TM gap above band 6 of a square photonic crystal of round rods, with plane group p4gm

Light in the plane of an infinite crystal obeys −∇²E = (2πν)² εE, for the field perpendicular to the plane, where ν is 1 over the vacuum wavelength. The cell is spanned by perpendicular vectors of length 1. With centres in fractional coordinates, ε = 16 in discs of radius 0.08 centred at (0.15, 0.65), (0.35, 0.15), (0.65, 0.85) and (0.85, 0.35); ε = 16 in discs of radius 0.12 centred at (0, 0) and (1/2, 1/2); and ε = 1 elsewhere. Bound max ν₆(k) and min ν₇(k) over the Brillouin zone.

Bounds, including that on |k|, are rounded outwards (lower ones down, upper ones up). So are the percentages that bound gap/midgap, which come from the printed bounds on ν.

Wave vectors are listed in the reciprocal basis, so exp(2πi G·r) is periodic for integers G = (h, j), and |G|² = h² + j². The discs fill f = 4×π×0.08² ≈ 0.08042 and 2×π×0.12² ≈ 0.09048 of the cell. So ε has mean 3.564 and Fourier coefficients 15 × Σ f F S, where F = 2J₁(x)/x at x = 2π|G| × radius, and S is the mean of exp(−2πi G·r) over the centres. These are the first few, with each entry calculated from unrounded values:

G | G² | x | F | S | coefficient
(1, 0) | 1 | 0.50, 0.75 | 0.969, 0.931 | 0, 0 | 0
(1, 1) | 2 | 0.71, 1.07 | 0.938, 0.864 | −0.345, 1 | 0.782
(2, 0) | 4 | 1.01, 1.51 | 0.879, 0.741 | −0.309, 1 | 0.679
(2, 1) | 5 | 1.12, 1.69 | 0.850, 0.684 | 0.769, 0 | 0.789
(2, 2) | 8 | 1.42, 2.13 | 0.768, 0.530 | 0.095, 1 | 0.807
(3, 0) | 9 | 1.51, 2.26 | 0.741, 0.483 | 0, 0 | 0
(3, 1) | 10 | 1.59, 2.38 | 0.716, 0.439 | 0.559, 1 | 1.079

Write [g] for a function's matrix in the kept plane waves. Ritz's method, with [ε], gives upper bounds. By Cauchy–Schwarz, multiplication by a positive g is at least the operator that is [1/g]⁻¹ on those waves and 0 on the rest. Apply that to g = c − ε, with a constant c > 16. The omitted waves then decouple and see ε = c. So replacing [ε] by c − [1/g]⁻¹ gives lower bounds, so long as each omitted wave has |k + G|² ≥ cν².

Symmetry and time reversal leave 1/8 of the zone, a triangle with corners Γ = (0, 0), X = (1/2, 0) and M = (1/2, 1/2). There |k| ≤ 0.7072, so c = (least omitted |G| − 0.7072)²/0.84², rounded down, serves up to ν = 0.84. Where a coarse search puts the edges:

waves | next G² | c | ν₆ at M | ν₇ at Γ | time
13 | 5 | 3.31 | ≤ 0.704, no lower bound | ≤ 0.950, no lower bound | 3 ms
45 | 16 | 15.3 | ≤ 0.583, no lower bound | ≤ 0.836, no lower bound | 4 ms
137 | 45 | 51 | [0.5542, 0.5635] | [0.754, 0.772] | 29 ms
349 | 113 | 139 | [0.5606, 0.5629] | [0.7654, 0.7686] | 0.2 s

With 349 waves, the symmetry points and corners have:

k | vacuum ν² | ν₆ | ν₇
Γ | 0, 1 (×4), 2 (×4) | [0.516, 0.519] | [0.765, 0.769]
X | 1/4 (×2), 5/4 (×4), 9/4 (×2) | [0.530, 0.533] | [0.783, 0.787]
M | 1/2 (×4), 5/2 (×8) | [0.560, 0.563] | [0.785, 0.789]

The quadratic form is convex in k. So on a triangle, the top Ritz value in the centre's six lowest states is greatest at a corner, and bounds ν₆ from above. Five triangles give ν₆ ≤ 0.5658:

corners | its ν there
Γ, X, (1/4, 1/4) | 0.5407, 0.5603, 0.5575
(1/4, 1/4), X, (1/2, 1/4) | 0.5610, 0.5427, 0.5562
(1/4, 1/4), (1/2, 1/4), (3/8, 3/8) | 0.5538, 0.5580, 0.5615
(3/8, 3/8), (1/2, 1/4), (1/2, 3/8) | 0.5624, 0.5547, 0.5612
(3/8, 3/8), (1/2, 3/8), M | 0.5617, 0.5613, 0.5658

For ν₇, take the lower-bound form, replace it by its tangent in k at the centre, and add a large penalty, of rank six, on its own six lowest states there. The least eigenvalue is then at most ν₇², and concave in k, so it's least at a corner. Five triangles give ν₇ ≥ 0.7627:

corners | its ν there
Γ, (1/8, 0), (1/8, 1/8) | 0.7627, 0.7657, 0.7667
(1/8, 0), (1/4, 0), (1/8, 1/8) | 0.7658, 0.7686, 0.7655
(1/8, 1/8), (1/4, 0), (1/4, 1/4) | 0.7665, 0.7664, 0.7720
(1/4, 0), X, (1/4, 1/4) | 0.7675, 0.7764, 0.7655
(1/4, 1/4), X, M | 0.7690, 0.7659, 0.7699

Now bisect the worst cell repeatedly, each half keeping its parent's bound if that is better.

triangles | max ν₆ ≤ | min ν₇ ≥ | gap/midgap ≥ | time
1 + 1 | 0.6060 | 0.7250 | 17.8% | 74 ms
5 + 5 | 0.5658 | 0.7627 | 29.6% | 0.4 s
20 + 20 | 0.5629 | 0.7654 | 30.4% | 1.7 s

So 0.5629 < ν < 0.7654 has no TM mode. Conversely ν₆ ≥ 0.5606 at M and ν₇ ≤ 0.7686 at Γ, which encloses both edges and limits the ratio to 31.3%. Before rounding, the cutoff's uncertainty in those two levels makes up nearly all of the enclosures' combined width. Those two Ritz states hold 94% and 86% of their electric energy where ε = 16.

With 145 waves and other sizes:

radius | max ν₆ | min ν₇
0.065, 0.105 | [0.609, 0.631] | [0.839, 0.871]
0.075, 0.115 | [0.567, 0.583] | [0.774, 0.802]
0.085, 0.125 | [0.533, 0.546] | [0.718, 0.743]
0.095, 0.135 | [0.505, 0.517] | [0.668, 0.691]

Raising ε anywhere lowers every frequency, so 0.631 < ν < 0.668 stays free of TM modes even if each radius errs independently by up to 0.015.